Two-sided bounds on the ionization energies of ClBO

ClBO is linear, in the order Cl–B–O along z. It has Cl–B = 1.69 Å and B–O = 1.21 Å. Ĥ is the Coulomb Hamiltonian of 10 electrons (20 more are frozen) in 8 orbitals: 9σ² 2π⁴ 3π⁴ of Hartree–Fock (RHF) in cc-pVDZ, and the span of their 3 most occupied MP2 natural virtuals. Its rounded integrals define a finite-basis problem, not the continuum one. Energies are in eV, with totals counted from E(RHF) = −559.139 Eh. The Fock levels are 9σ −16.99 (78% on O), 2π −15.44 (56% on Cl), 3π −13.48 (54% on O), 4π 12.43 (68% on B) and 10σ 27.50. Percentages are uncertified weights of orbitals on atoms and, below, of vectors in excitations i → a of the RHF determinant (only the largest are listed).

ψ is the lowest of 326 ¹A₁ states (in C₂v). Bound the vertical ionization energies I₁ ≤ I₂ ≤ …, counted within each symmetry, to ²B₂ and ²A₁ states of ClBO⁺ in the same orbitals, with trial spaces of up to n + 1 holes and n particles (1h, 2h1p, …) and sharp floors under higher levels. Bounds are rounded outwards. Widths are taken from the printed bounds; other table entries, intermediate steps and diagnostics use unrounded values.

As exceptions, the intervals for I + ε and comparisons between bounds come from the printed numbers. In the tables, the Ritz value θ₁ is an upper bound, and so is rounded up.

A converged Temple bound fixes ψ's energy at −2.6460. Counted from there, Ritz values θ_j are upper bounds on I_j. Let W be the Gram matrix of their residuals, with W₁₁ = σ₁². Let β_m be level m + 1, rounded down after an untimed diagonalization and proved by a Cholesky factorization, so that I_(m+1) ≥ β_m. If θ_m < β_m, the eigenvalues of the m×m matrix θ_j δ_jk − W_jk/√((β_m − θ_j)(β_m − θ_k)) are lower bounds on I₁ to I_m (Lehmann; Temple for m = 1).

²B₂ has 602 states, beginning with 92% 3π hole, 92% 2π hole, 53% 3π² → 4π and 65% 3π² → 4π, and β₁ = 14.99, β₂ = 25.74 and β₃ = 26.74. The bare 3π hole has θ = 13.483 + 2.646, and 31% of its variance is from 2h1p terms; its largest part is 20% 9σ 3π² → 4π 10σ. At 3h2p, θ₁ = 13.064, θ₂ = 15.171, W₁₁ = 20.50, W₂₂ = 16.38 and |W₁₂| = 3.579. Temple gives I₁ ≥ 13.064 − 20.50/(14.99 − 13.064) > 2.41. For m = 2 the diagonal is 13.064 − 20.50/12.676 = 11.45 and 15.171 − 16.38/10.569 = 13.62, and the coupling 3.579/√(12.676×10.569) = 0.309, so I₁ ≥ 11.40 and I₂ ≥ 13.66.
space | size | ms | θ₁ | σ₁ | I₁ ≥ (m = 1) | I₁ ≥ (m = 2) | I₁ ≥ (m = 3) | I₂ without β₁
1h | 2 | 1 | 16.13 | 13.4 | – | −4.63 | – | [−2.47, 18.09]
2h1p | 23 | 1 | 14.16 | 8.35 | −69.59 | −2.34 | – | [8.98, 17.49]
3h2p | 123 | 2 | 13.07 | 4.53 | 2.41 | 11.40 | – | [13.66, 15.18]
4h3p | 327 | 8 | 12.87 | 1.91 | 11.14 | 12.46 | 12.50 | [14.26, 15.11]
5h4p | 517 | 20 | 12.835 | 0.602 | 12.666 | 12.806 | 12.808 | [14.971, 14.998]
6h5p | 590 | 26 | 12.8319 | 0.203 | 12.8127 | 12.8286 | 12.8288 | [14.984, 14.997]
At 3h2p, m = 2 is 6.4 times as tight as Temple.

²A₁ has 580 states, beginning with 92% 9σ hole, 82% 9σ 3π → 4π, 90% 9σ 3π → 4π and 81% 9σ 3π → 4π, and β₁ = 30.50, β₂ = 30.56 and β₃ = 31.09. The bare 9σ hole has θ = 16.992 + 2.646, and 43% of its variance is from 2h1p terms; its largest part is 27% 9σ 3π → 4π. At 2h1p, Temple gives I₁ ≥ 17.130 − 7.688²/(30.50 − 17.130) ≈ 12.70.
space | size | ms | θ₁ | σ₁ | I₁ ≥ (m = 1) | I₁ ≥ (m = 2) | I₁ ≥ (m = 3)
1h | 1 | 0.8 | 19.64 | 14.2 | 1.15 | – | –
2h1p | 18 | 1 | 17.14 | 7.69 | 12.70 | – | –
3h2p | 114 | 2 | 16.26 | 5.37 | 14.22 | – | −321
4h3p | 316 | 6 | 15.904 | 0.904 | 15.847 | −243 | 15.844
5h4p | 501 | 16 | 15.900 | 0.746 | 15.860 | 15.370 | 15.862
6h5p | 572 | 22 | 15.8942 | 0.00661 | 15.8941 | 15.8941 | 15.8941
At 4h3p, m = 2 is 4500 times looser than Temple.

The best bounds, including those from β, compare with Koopmans' theorem (ε is the Fock level, as rounded) as follows, for the distinct tabulated levels enclosed to within 2 eV:
state | largest part | I | width/I | Koopmans' −ε | I + ε
1 ²B₂ | 92% 3π hole | [12.8288, 12.8319] | 0.024% | 13.48 | [−0.6512, −0.6481]
2 ²B₂ | 92% 2π hole | [14.99, 14.997] | 0.047% | 15.44 | [−0.450, −0.443]
1 ²A₁ | 92% 9σ hole | [15.8941, 15.8942] | 0.00063% | 16.99 | [−1.0959, −1.0958]